Ground state of a quantum tree with seven Dirichlet ends

The wires are AB, AC, AD, BE, DG, EF, EH, GI, GJ, HK, KL, KM, BO, DO, HO, IO, IO, LO, LO of length 1. On each, the Hamiltonian is −d²/dx². At an end marked O, ψ = 0. At the vertices A to M, ψ is continuous and its outgoing slopes add up to zero. Bound the lowest level λ₁.

Bounds are rounded outwards (lower ones down, upper ones up), and the tabulated energies are rounded up. Gaps come from the printed bounds.

The total length is 19, and cutting AC, EF, GJ or KM would isolate a part from O, so rearrangement onto an interval with one free end gives λ₁ ≥ π²/1444 ≥ 0.00683.

The torsion function w solves −w″ = 1. Its vertex values, named after the vertices, obey Σ(own − neighbour's)/ℓ = Σℓ/2, summed over a vertex's wires, of lengths ℓ:

6A − 2B − 2C − 2D = 3
−2A + 6B − 2E = 3
−2A + 2C = 1
−2A + 6D − 2G = 3
−2B + 6E − 2F − 2H = 3
−2E + 2F = 1
−2D + 6G − 2I − 2J = 3
−2E + 6H − 2K = 3
−2G + 6I = 3
−2G + 2J = 1
−2H + 6K − 2L − 2M = 3
−2K + 6L = 3
−2K + 2M = 1

So (A, B, C, D, E, F, G, H, I, J, K, L, M) = (90, 71, 101, 65, 90, 101, 72, 65, 35, 83, 72, 35, 83)/22.

wire | ℓ | w, with x from the first end | maximum | ∫w | ∫w²
AB | 1 | 45/11 − 4x/11 − x²/2 | 45/11 at A | 3.742 | 14.07
AC | 1 | 45/11 + x − x²/2 | 101/22 at C | 146/33 | 19.60
AD | 1 | 45/11 − 7x/11 − x²/2 | 45/11 at A | 119/33 | 13.11
BE | 1 | 71/22 + 15x/11 − x²/2 | 45/11 at E | 3.742 | 14.07
DG | 1 | 65/22 + 9x/11 − x²/2 | 3.289 at x = 9/11 | 3.197 | 10.23
EF | 1 | 45/11 + x − x²/2 | 101/22 at F | 146/33 | 19.60
EH | 1 | 45/11 − 7x/11 − x²/2 | 45/11 at E | 119/33 | 13.11
GI | 1 | 36/11 − 13x/11 − x²/2 | 36/11 at G | 83/33 | 6.56
GJ | 1 | 36/11 + x − x²/2 | 83/22 at J | 119/33 | 13.03
HK | 1 | 65/22 + 9x/11 − x²/2 | 3.289 at x = 9/11 | 3.197 | 10.23
KL | 1 | 36/11 − 13x/11 − x²/2 | 36/11 at K | 83/33 | 6.56
KM | 1 | 36/11 + x − x²/2 | 83/22 at M | 119/33 | 13.03
BO | 1 | 71/22 − 30x/11 − x²/2 | 71/22 at B | 56/33 | 3.75
DO | 1 | 65/22 − 27x/11 − x²/2 | 65/22 at D | 1.561 | 3.16
HO | 1 | 65/22 − 27x/11 − x²/2 | 65/22 at H | 1.561 | 3.16
IO | 1 | 35/22 − 12x/11 − x²/2 | 35/22 at I | 29/33 | 0.98
IO | 1 | 35/22 − 12x/11 − x²/2 | 35/22 at I | 29/33 | 0.98
LO | 1 | 35/22 − 12x/11 − x²/2 | 35/22 at L | 29/33 | 0.98
LO | 1 | 35/22 − 12x/11 − x²/2 | 35/22 at L | 29/33 | 0.98

For a positive function, the least value of −w″/w is a lower bound (Barta), so λ₁ ≥ 1/max w ≥ 0.2178. As a trial state, w gives λ₁ ≤ ∫w/∫w² ≈ 50.52/167.2, at most 0.3022.

A bound on λ₂ comes from the trace of the Green function. Between vertices it is the inverse R of the conductance matrix, and 627R has the lower triangle

A: 540
B: 228 361
C: 540 228 1167
D: 225 95 225 355
E: 144 228 144 60 540
F: 144 228 144 60 540 1167
G: 135 57 135 213 36 36 504
H: 60 95 60 25 225 225 15 355
I: 45 19 45 71 12 12 168 5 265
J: 135 57 135 213 36 36 504 15 168 1131
K: 36 57 36 15 135 135 9 213 3 9 504
L: 12 19 12 5 45 45 3 71 1 3 168 265
M: 36 57 36 15 135 135 9 213 3 9 504 168 1131

Setting ψ = 0 at all vertices lowers no level, and reduces Σ1/λₙ by T = Σℓ(Rᵤᵤ + Rᵤᵥ + Rᵥᵥ)/3 = (1129 + 2247 + 1120 + 1129 + 1072 + 2247 + 1120 + 937 + 2139 + 1072 + 937 + 2139 + 361 + 355 + 355 + 265 + 265 + 265 + 265)/1881 = 6473/627. It leaves the lowest levels π² and π². So 1/λ₁ ≤ T + 1/π², or λ₁ ≥ 0.09592, and 1/λ₂ ≤ T + 2/π² − 1/0.3022, or λ₂ ≥ 0.138. That fails to clear 0.3022.

Grounding one more vertex (ψ = 0 there) gives a lowest level of at most λ₂. The new torsion function peaks at 7/2 for A, 62/19 for B, 4.024 for C, 4.092 for D, 7/2 for E, 4.024 for F, 61/14 for G, 4.092 for H, 4.519 for I, 4.471 for J, 61/14 for K, 4.519 for L and 4.471 for M. With B grounded it has A = 39/19, C = 97/38, D = 40/19, E = 39/19, F = 97/38, G = 105/38, H = 40/19, I = 27/19, J = 62/19, K = 105/38, L = 27/19, M = 62/19 and peaks at J and at M, so Barta gives λ₂ ≥ 0.306.

With more digits, the energy of w is 50.5152/167.211 ≈ 0.3021, and its variance is 19/167.211 − 0.3021² ≈ 0.02236. Temple's bound is 0.3021 − 0.02236/(0.306 − 0.3021), which leaves nothing. Each further step solves −v″ = w and replaces w by v. The table gives its energy and variance, and Temple's bound both with λ₂ ≥ 0.306 and with λ₂ ≥ 0.435, which an exact count of levels proves.

step | upper | variance | lower, with 0.306 | with 0.435 | smaller gap/upper | time so far
1 | 0.3022 | 0.02236 | no bound | 0.1338 | 56% | <1 ms
2 | 0.2932 | 0.000519 | 0.2526 | 0.2895 | 1.3% | 2 ms
3 | 0.29224 | 8.39×10⁻⁵ | 0.28614 | 0.29165 | 0.20% | 5 ms
4 | 0.292051 | 1.73×10⁻⁵ | 0.29081 | 0.29192 | 0.045% | 7 ms